Local energies of the spin-(½, 1) XXZ chain

Each cell n ∈ ℤ has spins aₙ and bₙ of lengths ½ and 1 (ħ = 1), and

H = Σₙ [aˣₙbˣₙ + aʸₙbʸₙ + bˣₙaˣₙ₊₁ + bʸₙaʸₙ₊₁ + 2 (aᶻₙbᶻₙ + bᶻₙaᶻₙ₊₁)].

Bound the ground-state energy per cell, e, by Barta's inequality with Jastrow functions.

Bounds are rounded outwards (lower ones down, upper ones and ⟨H⟩ up). Gaps come from the printed bounds.

Turning every aₙ by π about z leaves no positive off-diagonal element. The ground state is then nonnegative, so for any ψ > 0, e is an average of the local energy Hψ/ψ per cell over configurations, and at least its minimum. For spins of length s and z component m, put ψ = φ Π √binomial(2s, s + m). A step from m to m ± 1 then contributes s ∓ m in place of a square root. A pattern lists the sites in the order a₁, b₁, a₂, … and repeats. In patterns, +, 0 and − are m = 1, 0 and −1.

For φ = 1 the local energy is 2 on ↑+, −1 on ↑0, −4 on ↑−, 0.5 on ↑+↑0 and −2.5 on ↑0↑−, and a search of all patterns finds nothing lower than −4.

For φ = Πₙ u^((bᶻₙ)²), lowering aᶻₙ and raising bᶻₙ multiplies φ by u^(2bᶻₙ + 1); lowering bᶻₙ and raising aᶻₙ₊₁, by u^(−2bᶻₙ + 1) (with the values before the move).

pattern | local energy | at u = 5/2
↑+ | 2 | 2.0000
↑0 | −u | −2.5000
↑− | −2 − 2u⁻¹ | −2.8000
↑+↑0 | 1 − 0.5u | −0.2500
↑0↑− | −1 − u⁻¹ − 0.5u | −2.6500

Each piece of the local energy depends on at most two consecutive spins, so a configuration is a path through overlapping words, and the lowest is a cycle. The table shows a few, including the lowest from a search of them all, the pattern ↑−, so e ≥ −2.8.

For φ = Πₙ u^(2 (aᶻₙbᶻₙ + bᶻₙaᶻₙ₊₁)), lowering aᶻₙ and raising bᶻₙ multiplies φ by u^(−2bᶻₙ₋₁ − 2bᶻₙ + 2aᶻₙ₊₁ − 1); lowering bᶻₙ and raising aᶻₙ₊₁, by u^(−2aᶻₙ + 2bᶻₙ + 2bᶻₙ₊₁ − 1).

pattern | local energy | at u = 15/23
↑+ | 2 | 2.0000
↑0 | −1 | −1.0000
↑− | −2 − 2u⁴ | −2.36181
↑+↑0 | 1 − 0.5u⁻² | −0.1756
↑+↓0 | −0.75 − 0.25u⁻⁴ | −2.1319
↑+↓− | −u⁻² | −2.3511

With words of four spins, the search finds no cycle below the pattern ↑−, so e ≥ −2.3619.

For φ = Πₙ u^(2 (aᶻₙbᶻₙ + bᶻₙaᶻₙ₊₁)) v^(2 aᶻₙaᶻₙ₊₁) w^((bᶻₙ)²) t^(bᶻₙbᶻₙ₊₁), lowering aᶻₙ and raising bᶻₙ multiplies φ by u^(−2bᶻₙ₋₁ − 2bᶻₙ + 2aᶻₙ₊₁ − 1) v^(−2aᶻₙ₋₁ − 2aᶻₙ₊₁) w^(2bᶻₙ + 1) t^(bᶻₙ₋₁ + bᶻₙ₊₁); lowering bᶻₙ and raising aᶻₙ₊₁, by u^(−2aᶻₙ + 2bᶻₙ + 2bᶻₙ₊₁ − 1) v^(2aᶻₙ + 2aᶻₙ₊₂) w^(−2bᶻₙ + 1) t^(−bᶻₙ₋₁ − bᶻₙ₊₁).

pattern | local energy | at u = 10/13, v = 24/25, w = 23/17, t = 7/5
↑+ | 2 | 2.0000
↑0 | −v⁻²w | −1.4680
↑− | −2 − 2u⁴v⁻²w⁻¹t⁻² | −2.28654
↑+↑0 | 1 − 0.5u⁻²v⁻²wt² | −1.4314
↑+↓0 | −0.25(u⁻⁴v²wt² + v²wt⁻²) − 0.5v²w⁻¹ | −2.2446
↑+↓− | −u⁻²v²w⁻¹t² | −2.2563
↑0↓+↓0 | −2/3 − (1/3)(u⁻²v²wt + wt⁻¹) − (2/3)u²w⁻¹ | −2.2637
↑0↓−↓0↑− | −0.25(u⁻⁴wt² + wt⁻²) − 0.5u²w⁻¹ | −2.2847

With words of six spins, the search finds no cycle below the pattern ↑−, so e ≥ −2.2866.

A matrix-product state of bond dimension 16 gives e ≤ −2.246024. Each row below optimizes one factor for every product of z components of its type and of even degree. Distances count places in the order above. The factors printed above were simplified, so a row of the same type can do better. A gap is the distance to −2.246024 as a fraction of |e| ≈ 2.246024.

products | factors | e ≥ | gap | some lowest patterns | ⟨H⟩ in ψ | time
one site | 1 | −2.733 | 22% | ↑0, ↓+ | −0.645 | 0.01 s
pairs, distance ≤ 1 | 3 | −2.360 | 5.1% | ↓+, ↑+↓−, ↑0↓0 | −1.848 | 0.02 s
pairs, distance ≤ 2 | 5 | −2.283 | 1.6% | ↓+, ↑+↓0, ↑+↓− | −1.737 | 0.01 s
pairs, distance ≤ 3 | 7 | −2.274 | 1.2% | ↓+, ↑0↓+↓0, ↑−↓+↓− | −1.888 | 0.03 s
pairs, distance ≤ 4 | 9 | −2.266 | 0.89% | ↑−, ↓+, ↑+↓+↓0↑− | −1.857 | 0.1 s
degree ≤ 4, distance ≤ 2 | 9 | −2.264 | 0.80% | ↑−, ↓+, ↓0 | −1.937 | 0.03 s
degree ≤ 4, distance ≤ 3 | 19 | −2.2515 | 0.24% | ↑−, ↓+, ↑+↓0↑0 | −2.028 | 0.2 s

So local energies and that state give −2.2515 ≤ e ≤ −2.246024. The lower bound comes from the optimized factors of the row “degree ≤ 4, distance ≤ 3”, by a separate certificate that is not printed. For comparison, locally translation-invariant density matrices on seven spins give e ≥ −2.246091 (1 s), a gap of 0.000067, which is 82 times narrower than the 0.005476 of local energies. Altogether, with those density matrices, −2.246091 ≤ e ≤ −2.246024.